Two spin-½ fermions in a quartic double well, in one dimension

Two spin-½ fermions (ħ = m = 1) move in the continuum on the whole line, in the potential v(x) = 0.25x⁴ − 2x² + 0.1x. They have the Gaussian repulsion w(r) = exp(−4r²). E is the lowest singlet, and E′ the lowest triplet.

Bounds, including those on v, orbital energies and Onsager's cost, are rounded outwards (lower ones down, upper ones up); a tiny safety margin can shift even round values. Tabulated gaps come from the printed numbers.

Cutting the line at ±4 with Neumann conditions can only lower E, and v ≥ 31.599 outside. With one or two particles out there, their repulsion dropped and the rest bounded as below, the energy is at least −2.842 + 31.599 = 28.757 or 2 × 31.599 = 63.198. So a lower bound for |x| < 4 holds on the whole line, up to 28.757.

Inside the cuts, orbitals 1 to 3 have energies of at least −2.842, −2.474, −0.559. Dropping w gives E ≥ −2 × 2.842 = −5.684.

Onsager: w is positive definite, so the two particles with countercharges 0.9 and 0.3 at −2 and 1.75 have energy ≥ 0, self-terms included. In place of their repulsion, v gains 0.9w(|x + 2|) + 0.3w(|x − 1.75|), at a cost of ½(2 + 0.9² + 0.3²)w(0) + 0.27w(3.75) ≤ 1.451. The new levels inside the cuts give E ≥ −2 × 2.314 − 1.451 = −6.079, worse than dropping w.

A preliminary trial state gives E ≤ −5.31. Bazley's inequality w ≥ P[P(w + c)⁻¹P]⁻¹P − c holds for any projection P and shift c > 0. If P keeps the orbital products with energy under the cutoff −5.31 + c, all others stay at or above −5.31, and a finite matrix gives the bound. For the orbitals (1,1) alone, ⟨w⟩ ≈ 0.489 would become 1/1.648 − 0.3 ≈ 0.307 at c = 0.3. The cutoff −5.01 keeps (1,1) and (1,2), where 1/(w + 0.3) ≈ [[1.648, −0.037], [−0.037, 3.332]]. From unrounded entries and orbital energies, H becomes [[−5.377, 0.007], [0.007, −5.315]], which gives −5.378. The final trial state's main configurations in the first eight orbitals have these uncertified weights.
orbitals | energy | in that matrix's lowest state | in the final trial state
(1,2) | −2.842 − 2.474 = −5.316 | 0.0116 | 0.9895
(1,1) | −2 × 2.842 = −5.684 | 0.9884 | 0.0104
all others | – | under 0.0005 | 0.0001

Rayleigh–Ritz with walls at ±4 gives upper bounds, and gaps are relative to w's effect, 0.368.
c | cutoff | Neumann states | lower | upper | gap | time
0.3 | −5.01 | 2 | −5.378 | −5.315 | 17% | 30 ms
3 | −2.31 | 7 | −5.31584 | −5.31558 | 0.071% | 30 ms
7 | 1.69 | 18 | −5.315712 | −5.315658 | 0.015% | 20 ms
15 | 9.69 | 47 | −5.315694 | −5.315680 | 0.0038% | 30 ms
So −5.315694 ≤ E ≤ −5.315680. Even without w, the enclosures of the orbital energies would leave a gap of 5.5×10⁻⁶. The trial state has ⟨w⟩ ≈ 0.00296 and largest natural occupations 1.132, 0.868, under 0.001, under 0.001.

The same method encloses the other state.
state | bound without w (inside the cuts) | main orbitals and weight | lower | upper | minus E
lowest triplet | −5.316 | (1,2), over 99% | −5.3149197 | −5.3149138 | [0.0007603, 0.0007802]

Other repulsions give:
w | E | E′ − E
0.1 exp(−4r²) | [−5.63484, −5.63483] | [0.31988, 0.31991]
0.25 exp(−4r²) | [−5.56250, −5.56247] | [0.24753, 0.24757]
0.5 exp(−4r²) | [−5.44409, −5.44405] | [0.12911, 0.12917]
1.5 exp(−4r²) | [−5.31521, −5.31519] | [0.00028, 0.00031]